Forces and potentials from energy bounds for ¹Σ⁺ and ³Σ⁺ in two electrons on charges 3/2, 3/2 and 1 (line, R = 2.5 bohr)

Two electrons move in the continuum around fixed point charges: X(1), X(2) and X(3) lie on a line in that order, with spacing R, where R = 2.5. In atomic units Ĥ = h₁ + h₂ + 1/r₁₂, with h = −∇²/2 − (3/2)/r_X(1) − (3/2)/r_X(2) − 1/r_X(3). Energies omit the Coulomb energy among the centres, (3/2)/2.5 + (9/4)/2.5 + (3/2)/5 = 1.8. The point group is C∞v, of whose rotations about the z axis only multiples of 45° are used to sort the states. In each of the sectors ¹Σ⁺ (totally symmetric) and ³Σ⁺, the levels are E₀ ≤ E₁ ≤ …, with each multiplet counted once. What does an enclosure of E₀ prove about the exact state?

Bounds are rounded outwards (lower ones and ρ down, upper ones up), and the factor 2λ + 2c − s is rounded up. Relative widths come from the printed numbers.

Certified lower bounds on the levels of h include −2.1695 (1σ), −1.8592 (2σ) and −1.3430 (3σ). Their sums bound the levels of Ĥ, as the repulsion is positive. Bazley's projection, 1/r₁₂ ≥ (Q r₁₂ Q)⁻¹ with Q spanned by the pairs of 32 orbitals, restores part of it:

sector | some low configurations without repulsion | Bazley's E₀ ≥ | Bazley's E₁ ≥
¹Σ⁺ | (1σ)² −4.3390, 1σ 2σ −4.0287, (2σ)² −3.7184 | −3.7540 | −3.3777
³Σ⁺ | 1σ 2σ −4.0287, 1σ 3σ −3.5125, 2σ 3σ −3.2022 | −3.6462 | −3.1788

A normalized ψ of K correlated Gaussians has λ = ⟨Ĥ⟩ and r = (Ĥ − λ)ψ. Even with half its kinetic energy, h is certified to stay above −3.6. So with T the electrons' kinetic energy and any s > 0, Ĥ + c ≥ (T + s)/2 for c = 7.2 + s/2. Given ρ ≤ E₁ and μ ≥ ⟨r|(Ĥ + c)⁻¹|r⟩, the weighted Temple inequality bounds λ − E₀ by ε = μ(ρ + c)/(ρ − λ). Where Bazley's bound on E₀ is closer, ε is the distance to that. The part χ of ψ orthogonal to the exact state lies above ρ and has ⟨χ|Ĥ − E₀|χ⟩ ≤ ε, so ‖χ‖² ≤ b = ε/(ρ − λ) and ⟨χ|T|χ⟩ ≤ τ = 2ε + (2λ + 2c − s)b. By hydrogen's inequality ⟨χ|1/r|χ⟩ ≤ ‖χ‖‖∇χ‖, its 1/r₁₂ is at most √(bτ), and its Σ1/r over both electrons twice that. For an operator A ≥ 0, √⟨A⟩ obeys the triangle inequality, so the exact mean lies between the two values (√⟨ψ|A|ψ⟩ ± √⟨χ|A|χ⟩)², once the larger is divided by 1 − b. Each step is rounded outwards, with μ covering the rounding of λ, and each ± has one more unit in its last digit for the rounding of the root before it.

¹Σ⁺ has ρ = −3.378, s = 2 and c = 8.2. Some smaller bases give:

K | λ | μ | ε | b | τ | √(T in ψ) ± √τ | exact T
32 | −3.7362 | 0.00326 | 0.0178 | 0.0497 | 0.381 | 1.400 ± 0.619 | [0.6, 4.3]
64 | −3.73746 | 0.000458 | 0.00615 | 0.0172 | 0.132 | 1.400 ± 0.365 | [1.0, 3.2]
128 | −3.737636 | 4.09×10⁻⁵ | 0.000549 | 0.00153 | 0.0118 | 1.400 ± 0.110 | [1.66, 2.29]

At K = 256 (42 s), λ = −3.7376509 and μ = 3.68×10⁻⁶. Rounding up, ε = 0.0000494, b = 0.0000494/0.3596509 = 0.000138, τ = 2·0.0000494 + 6.93·0.000138 = 0.00106 and √(bτ) = 0.000383.

A | mean in ψ | its root ± √(bound in χ) | exact mean | relative width
T | 1.95915 | 1.3997 ± 0.0327 | [1.86, 2.06] | 10%
1/r₁₂ | 0.46658 | 0.6831 ± 0.0197 | [0.440, 0.494] | 12%
Σ1/r_X(1) | 1.70840 | 1.3071 ± 0.0278 | [1.63, 1.79] | 9.4%
Σ1/r_X(2) | 1.96078 | 1.4003 ± 0.0278 | [1.88, 2.04] | 8.2%
Σ1/r_X(3) | 0.65961 | 0.8122 ± 0.0278 | [0.615, 0.706] | 14%

³Σ⁺ has ρ = −3.179, s = 2 and c = 8.2. Some smaller bases give:

K | λ | μ | ε | b | τ | √(T in ψ) ± √τ | exact T
32 | −3.6385 | 0.00166 | 0.0077 | 0.0168 | 0.136 | 1.520 ± 0.370 | [1.3, 3.7]
64 | −3.63918 | 0.000213 | 0.00233 | 0.00507 | 0.0409 | 1.520 ± 0.204 | [1.7, 3.0]
128 | −3.639265 | 1.83×10⁻⁵ | 0.000200 | 0.000435 | 0.00351 | 1.5200 ± 0.0594 | [2.13, 2.50]

At K = 256 (39 s), λ = −3.6392716 and μ = 1.79×10⁻⁶. Rounding up, ε = 0.0000196, b = 0.0000196/0.4602716 = 4.26×10⁻⁵, τ = 2·0.0000196 + 7.13·4.26×10⁻⁵ = 0.000343 and √(bτ) = 0.000121.

A | mean in ψ | its root ± √(bound in χ) | exact mean | relative width
T | 2.31037 | 1.5200 ± 0.0187 | [2.25, 2.37] | 5.2%
1/r₁₂ | 0.37234 | 0.6102 ± 0.0111 | [0.358, 0.387] | 7.8%
Σ1/r_X(1) | 1.89277 | 1.3758 ± 0.0157 | [1.849, 1.937] | 4.6%
Σ1/r_X(2) | 1.87993 | 1.3711 ± 0.0157 | [1.837, 1.924] | 4.6%
Σ1/r_X(3) | 0.66294 | 0.8142 ± 0.0157 | [0.637, 0.689] | 7.8%

The total energy E is E₀ ∈ [λ − ε, λ] plus the centres' own 1.8. The virial theorem gives the force on a uniform stretch, −R dE/dR = E + ⟨T⟩:

state | E | E + ⟨T⟩ | dE/dR | the frame tends to
¹Σ⁺ | [−1.9378, −1.9376] | [−0.0778, 0.1224] | [−0.049, 0.032] | undecided
³Σ⁺ | [−1.8393, −1.8392] | [0.4107, 0.5308] | [−0.213, −0.164] | expand

The exact means are ordered (with overlapping ones in braces) as follows.
T: ¹Σ⁺ < ³Σ⁺
1/r₁₂: ³Σ⁺ < ¹Σ⁺
Σ1/r_X(1): ¹Σ⁺ < ³Σ⁺
Σ1/r_X(2): {³Σ⁺, ¹Σ⁺}
Σ1/r_X(3): {¹Σ⁺, ³Σ⁺}